Ground state of 23 particles with the Yukawa repulsion exp(−2r)/r in a 2D Mexican-hat trap

23 identical classical particles move in 2 dimensions, each with the energy U = ρ⁴/4 − ρ² at distance ρ from the centre. Each of the 253 pairs adds v = exp(−2r)/r, with r the straight-line distance. Enclose the lowest energy E₀ over all configurations.

Bounds, including the cost of any other n, are rounded outwards (lower ones down, upper ones up). Gaps come from the printed bounds, and shares of the gap are rounded so that they add up.

The tangent in r² at r = 2.13 gives v ≥ 0.024067 − 0.0038435r² (rounded outwards). As Σ_pairs r² ≤ 23 Σρ², each particle is left with U − 0.0884005ρ² ≥ −1.1847, and E₀ ≥ −21.2. A regular 23-gon at ρ = 1.69 has the distances 0.46, 0.912, 1.347, 1.756, 2.133, 2.47, 2.761, 3.001, 3.185, 3.309, 3.372. Unrounded, they give v = 0.8655, 0.1770, 0.05025, 0.01698, 0.006580, 0.002895, 0.001447, 0.0008242, 0.0005378, 0.0004035, 0.0003492, with U = −0.81677, so E₀ ≤ 7.04.

The best of 600 numerical descents (one mirror line), with its particles grouped by ρ, and with distances and energies from the unrounded positions:
particles | ρ | azimuths φ (°) | nearest r | ΣU | Σv within
8 | 1.04 to 1.05 | 24 69 115 159 204 248 293 338 | 0.74 to 0.76 | −6.3765 | 2.3969
15 | 1.73 to 1.78 | 0 24 48 72 95 120 143 168 191 216 240 264 288 312 336 | 0.72 to 0.73 | −10.5843 | 5.5311
Pairs between rows add 6.9745. The total, verified and rounded up, gives E₀ ≤ −2.058.

Let K(x, x′) = Σ_m K_m(ρ, ρ′) cos m(φ − φ′). If each K_m is a positive semidefinite form in a few functions of ρ, then Σ_ij K, with i = j included, is a sum of squares. Subtracting it and sharing the one-body terms among the pairs gives E₀ ≥ 253 min [v − 2K(x, x′) + W(x) + W(x′)] with W = [U − K(x, x)]/22. With functions adapted to the trial configuration above, a semidefinite program picks K at sampled positions, and the minimum is then bounded rigorously on small cells, and far out by the growth of U. Its dual, the relaxed optimum, is a pair distribution that no configuration need have. The table gives its (uncertified) particle count and mean ρ in zones cut midway between the rows above. Gaps are relative to 23a|v′(a)| = 18.3, with a = 0.723 the median nearest distance.
functions for m = 0, 1, … | relaxed optimum | lower bound | gap | seconds
3 2 1 1 1 | 2.09 at 0.96, 20.91 at 1.61 | −11.10 | 49% | 4.9
4 3 2 2 2 1 1 | 3.58 at 0.92, 19.42 at 1.65 | −6.53 | 24% | 4.9
6 4 4 3 3 3 2 2 1 1 1 | 6.21 at 0.95, 16.79 at 1.72 | −2.871 | 4.4% | 7.1
8 6 6 5 5 4 4 4 3 3 2 2 2 1 1 1 | 7.7 at 1.02, 15.3 at 1.75 | −2.134 | 0.42% | 21
10 8 8 7 7 7 6 6 5 5 5 4 4 3 3 3 2 2 2 1 1 1 1 | 7.75 at 1.04, 15.25 at 1.75 | −2.102 | 0.24% | 43

A harmonic costs nothing on a thin ring where its own sum vanishes. On the trial's largest row, the unrounded angles give Σ_ij cos m(φ − φ′) = 0.002, 6×10⁻⁶, 2×10⁻⁸, 1×10⁻⁸, 2×10⁻⁶, 0.0004, 0.05, 0.06, 0.0003, 1×10⁻⁶, 4×10⁻⁸, 2×10⁻⁶, 0.0007, 0.38 for m = 1 to 14. Of the best kernel's gap of 0.044 (with shares from unrounded values), 15% is the trial's Σ_ij K, led by m = 0 (6%), m = 7 (5%) and m = 8 (3%). Passing from sampled positions to whole cells loses 67%, and the rest is pairs above the minimum.

The number n of particles with ρ < 1.375 is 8 in the trial and 7.75 in the best kernel's relaxed optimum. Once n is fixed, pairs with two, one or no particles there can have separate minima. For n = 8 a new kernel gives 28 × (−0.006414) + 120 × (−0.00784) + 105 × (−0.009247) ≥ −2.092. One more kernel is made for n = 0 to 7 together and one for n = 9 to 23 together (155 s in all), and each n takes the best bound from any kernel, the earlier ones included:
n | E, at least
0 to 5 | −1.841
6 | −1.947
7 | −2.055
8 | −2.092
9 | −2.036
10 | −1.924
11 to 23 | −1.810
Every ground state thus has n = 8, and any other n costs at least 0.003 more. In all, −2.092 ≤ E₀ ≤ −2.058, a gap of 0.19% against the tangent's 105%.